The first gap of a non-separable two-dimensional optical lattice, without searching the zone

An atom in the infinite continuum has H = −(∂x² + 2∂y²) + V, of period 2π in each coordinate, with

V = −C₁ − 0.8 C₂ + 0.3 C₃
C₁ = cos x
C₂ = cos y
C₃ = cos x cos y

All quantities are dimensionless, and Eₙ(k) is the nth Bloch level. Bound Δ = min E₂(k) − max E₁(k).

Bounds are rounded outwards (lower ones down, upper ones up). Percentages and bounds on Δ come from the printed numbers.

First compare with separable potentials. For factors in [−1, 1], a product falls short of 1 by at most the sum of their shortfalls, and is at most the mean of their squares. Both bounds are exact at the origin:

−1 + cos x + cos y ≤ C₃ ≤ 1/2 + (1/4) cos 2x + (1/4) cos 2y
V ≥ V₋ = −0.3 − 0.7 cos x − 0.5 cos y
V ≤ V₊ = 0.15 − cos x + 0.075 cos 2x − 0.8 cos y + 0.075 cos 2y

Their bands are sums of one-dimensional bands, whose edges are periodic or antiperiodic levels. Leaving out the constants:

axis | V₋: band 1 starts above | V₋: band 2 starts above | V₊: band 1 ends below
x | −0.208 | 0.527 | −0.333
y | −0.061 | 0.733 | 0.071

So E₁ ≤ 0.15 − 0.333 + 0.071 = −0.112 and, exciting along x, E₂ ≥ −0.3 + 0.527 − 0.061 = 0.166. That proves Δ ≥ 0.278.

Next put walls at x, y = ±π. Every Bloch state is allowed by free (Neumann) walls, and every state within hard (Dirichlet) walls obeys any Bloch condition. So at all k, E₂ is at least the second free level N₂, and E₁ at most the first hard level D₁. The box's states separate by parity. Term by term V ≥ −(1×1 + 0.8×1 + 0.3×1) = −2.1, and subdividing the cell proves V ≥ v = −1.51.

The factor cosⁿ(x/2) vanishes on the walls, and has ⟨−∂x²⟩ = n²/(8n − 4) and ⟨cos hx⟩ = n!²/[(n − h)!(n + h)!]. The product with n = 2 and 1 has kinetic energy 1/3 + 1/2, and ⟨C₁⟩ = 2/3, ⟨C₂⟩ = 1/2 and ⟨C₃⟩ = 1/3. So D₁ ≤ −0.133, which with the bound from V₋ gives Δ ≥ 0.299.

N₂ is the least of the second all-even free level and the other parities' lowest ones. To see how one is bounded, take the lowest that is odd only in y.

function | kinetic energy t | mean square
f₁ = sin(y/2) | 0.5 | 1/2
f₂ = cos x sin(y/2) | 1.5 | 1/4
f₃ = cos 2x sin(y/2) | 4.5 | 1/4
f₄ = sin(3y/2) | 4.5 | 1/2
f₅ = cos x sin(3y/2) | 5.5 | 1/4
f₆ = cos 2x sin(3y/2) | 8.5 | 1/4

C₁f₁ = f₂
C₂f₁ = −(1/2) f₁ + (1/2) f₄
C₃f₁ = −(1/2) f₂ + (1/2) f₅
Vf₁ = 0.4 f₁ − 1.15 f₂ − 0.4 f₄ + 0.15 f₅
C₁f₂ = (1/2) f₁ + (1/2) f₃
C₂f₂ = −(1/2) f₂ + (1/2) f₅
C₃f₂ = −(1/4) f₁ − (1/4) f₃ + (1/4) f₄ + (1/4) f₆
Vf₂ = −0.575 f₁ + 0.4 f₂ − 0.575 f₃ + 0.075 f₄ − 0.4 f₅ + 0.075 f₆

Orthogonal to f₁ and f₂, H ≥ t + v ≥ 4.5 − 1.51 = 2.99. So E = 0.37 is a lower bound if the Schur complement of H − E on f₁ and f₂ is nonnegative. Each other function lowers that by at most the product of its couplings over t + v − E, which leaves 1/2 × [[a, b], [b, c]], with
a = 0.53 − 0.16/2.62 − 0.01125/3.62 ≥ 0.465
c = 0.765 − 0.1709375/2.62 − 0.08/3.62 − 0.0028125/6.62 ≥ 0.677
|b| = |−0.575 + 0.03/2.62 + 0.03/3.62| ≤ 0.556
As a > 0 and ac ≥ b², this level is at least 0.37. That is above the 0.166 from V₋.

In large bases of sines and cosines, Ritz's method and a Schur complement, with V ≥ −1.51 on the omitted functions, give:

walls | first function | its energy | lowest level | second level
free | 1 | 0 | [−0.474, −0.473] | [1.080, 1.081]
free | sin(y/2) | 0.9 | [0.40141, 0.40142] | –
free | sin(x/2) | 0.75 | [0.421, 0.422] | –
free | sin(x/2) sin(y/2) | 1.725 | [1.465, 1.466] | –
hard | cos(x/2) cos(y/2) | −0.075 | [−0.16971, −0.16970] | –

So N₂ ≥ 0.40141, from the sin(y/2) level, D₁ ≤ −0.16970, and Δ ≥ 0.57111. Conversely, E₂ ≤ 0.40142 at k = (0, 1/2) and E₁ ≥ −0.16971 at (1/2, 1/2), so Δ ≤ 0.57113. Reflected in the walls, a box's states are Bloch states, and here the walls lose nothing within the precision. Smaller bases, with at least one function for each level, fall short of that upper bound on Δ as follows.

kinetic energy up to | free functions | N₂ ≥ | D₁ ≤ | Δ ≥ | relative shortfall | time
1 | 5 | −0.50 | −0.07 | −0.43 | 175% | 19 ms
2.5 | 9 | 0.37 | −0.07 | 0.44 | 23% | 57 ms
5 | 16 | 0.3992 | −0.1688 | 0.5680 | 0.55% | 25 ms
10 | 28 | 0.40140 | −0.16965 | 0.57105 | 0.014% | 35 ms

Moving one pair of walls to 0 and 2π gives N₂ ≥ −0.436 and D₁ ≤ 0.623 for x; N₂ ≥ −0.214 and D₁ ≤ 0.426 for y. Each of these fails to separate the bands.